Delsarte–Yudin bounds for 46 particles on the sphere S² with the double-Gaussian potential exp(−4r²) − 0.5 exp(−12r²)

N = 46 classical particles lie on the unit sphere in ℝ³, and r is the chord between two. The energy E sums exp(−4r²) − 0.5 exp(−12r²) over all 1035 pairs, and E₀ is its minimum. Particles may coincide.

Bounds are rounded outwards (lower ones down, upper ones up). Gaps and the slack on the trial come from the printed bounds, and shares of the slack are rounded so that they add up.

Write exp(−4r²) − 0.5 exp(−12r²) as f(t), with t = x·y = 1 − r²/2. The zonal polynomials of S² are P₁ = t, P₂ = (3t² − 1)/2, P₃ = (5t³ − 3t)/2, P₄ = (35t⁴ − 30t² + 3)/8, P₅ = (63t⁵ − 70t³ + 15t)/8, … By the addition theorem, each structure factor S_k = 1 + (1/23) Σ_pairs P_k(t) is a sum of squares. For h = Σ c_k P_k,
E = 1058 c₀ − 23 h(1) + Σ_pairs (f − h) + 23 Σ_(k≥1) c_k S_k,
so E₀ ≥ 1058 c₀ − 23 h(1) if h ≤ f and c₁, c₂, … ≥ 0. Numerically f = 0.0521 + 0.134 P₁ + 0.164 P₂ + 0.143 P₃ + 0.0926 P₄ + 0.0405 P₅ + 0.00222 P₆ − 0.0186 P₇ − 0.0256 P₈ − 0.0244 P₉ + … The negative P₇ term rules out h = f.

Linear programs find h, and interval arithmetic proves h ≤ f. The dual optimum (uncertified) gives a particle w partners at each contact point t, and its first negative S_k shows the least degree worth trying next.
degree | t (w) with w ≥ 0.01 | f(t) | lower bound | next S_k ≤ −0.002 (k ≤ 30) | seconds
1 | −0.022 (45) | 0.0003 | 0.2 | S₂ = −21 | 0.05
2 | −1 (11.2), 0.303 (33.8) | 1×10⁻⁷, 0.004 | 2.9 | S₃ = −23 | 0.06
3 | −0.588 (22.4), 0.54 (22.6) | 3×10⁻⁶, 0.025 | 13.1 | S₄ = −16 | 0.05
4 | −1 (5), −0.308 (23), 0.648 (17.1) | 1×10⁻⁷, 3×10⁻⁵, 0.06 | 23.5 | S₅ = −16 | 0.06
5 | −0.794 (11.7), −0.081 (19), 0.662 (13.3), 1 (1) | 6×10⁻⁷, 0.0002, 0.067, 0.5 | 31.97 | S₆ = −7.7 | 0.05
7 | −1 (1.8), −0.707 (11.2), −0.077 (16.6), 0.616 (13.7), 1 (1.6) | 1×10⁻⁷, 1×10⁻⁶, 0.0002, 0.046, 0.5 | 32.991 | S₉ = −5.2 | 0.07
9 | −0.941 (3.4), −0.659 (10.2), −0.063 (16.2), 0.619 (13.6), 1 (1.6) | 2×10⁻⁷, 2×10⁻⁶, 0.0002, 0.047, 0.5 | 33.026 | S₁₀ = −5.5 | 0.06
12 | −1 (0.48), …, −0.231 (9.5), 0.028 (8.7), 0.615 (13.5), 1 (1.6) | 1×10⁻⁷, …, 5×10⁻⁵, 0.0004, 0.046, 0.5 | 33.125 | S₁₈ = −0.018 | 0.08
30 | −0.999 (0.48), …, −0.224 (5.5), 0.027 (8.7), 0.615 (13.5), 1 (1.6) | 1×10⁻⁷, …, 6×10⁻⁵, 0.0004, 0.046, 0.5 | 33.125 | – | 0.1

The best of 300 descents puts the particles on 18 sites, to within r = 0.02: 10 sites holding 3 and 8 sites holding 2. Between sites t runs from −0.964 to 0.725. Its S_k start 0.020, 0.011, 0.020, 0.032, 0.10, 0.85, 9.4, 5.1, 1.5. Its verified energy gives 33.125 ≤ E₀ ≤ 33.943. Random positions average 53.91, so the correlation energy (the amount that the upper bound saves) is 19.97. Relative to the correlation energy, the gap is 169% at degree 1, 155% at 2, 104% at 3, 52% at 4, 9.9% at 5, 4.8% at 7, 4.6% at 9, 4.1% at 12 and 4.1% at 30.

A short certificate is exactly
h = 0.04199 + 0.1084 P₁ + 0.1311 P₂ + 0.111 P₃ + 0.0694 P₄ + 0.0306 P₅ + 0.0075 P₆,
with h ≤ f proved on 16 subintervals. It has h(1) = 0.49999 against f(1) = 0.5, so E₀ ≥ 32.92. Its slack on the trial is 1.02. From unrounded values, the S_k supply 39.7% of that, including S₁ (4.9%), S₂ (3.2%), S₃ (5.0%), S₄ (5.1%), S₅ (7.1%) and S₆ (14.4%). The table shares out the rest, assigning the trial's pairs to the nearest local minimum of f − h.
t | P₁, P₂, P₃, P₄, P₅, P₆ | f | h | pairs | share of slack
−1 | −1, 1, −1, 1, −1, 1 | 1×10⁻⁷ | −0.00001 | 89 | 3.2%
−0.706 | −0.706, 0.248, 0.179, −0.407, 0.374, −0.145 | 1×10⁻⁶ | −0.00008 | 204 | 5.2%
−0.078 | −0.078, −0.491, 0.116, 0.352, −0.142, −0.273 | 0.00018 | 0.00009 | 381 | 14.5%
0.616 | 0.616, 0.069, −0.34, −0.418, −0.192, 0.132 | 0.04628 | 0.04624 | 323 | 37.4%
1 | 1, 1, 1, 1, 1, 1 | 0.50000 | 0.49999 | 38 | under 0.1%

The same h gives E₀ ≥ 0.020995N² − 0.249995N for every N.
N | lower | trial's sites × occupancy | upper
44 | 29.64 | 4×3 + 16×2 | 30.68
45 | 31.26 | 7×3 + 12×2 | 32.34
46 | 32.92 | 10×3 + 8×2 | 33.943
47 | 34.62 | 7×3 + 13×2 | 35.94
48 | 36.37 | 10×3 + 9×2 | 37.52

Must particles come close? If all pairs have r ≥ r₀, h ≤ f is only needed there, and degree 30 gives E ≥ 33.176 for r₀ = 0.02, E ≥ 33.433 for r₀ = 0.05 and E ≥ 34.288 for r₀ = 0.1. The last exceeds the upper bound, so every ground state has a pair with r < 0.1.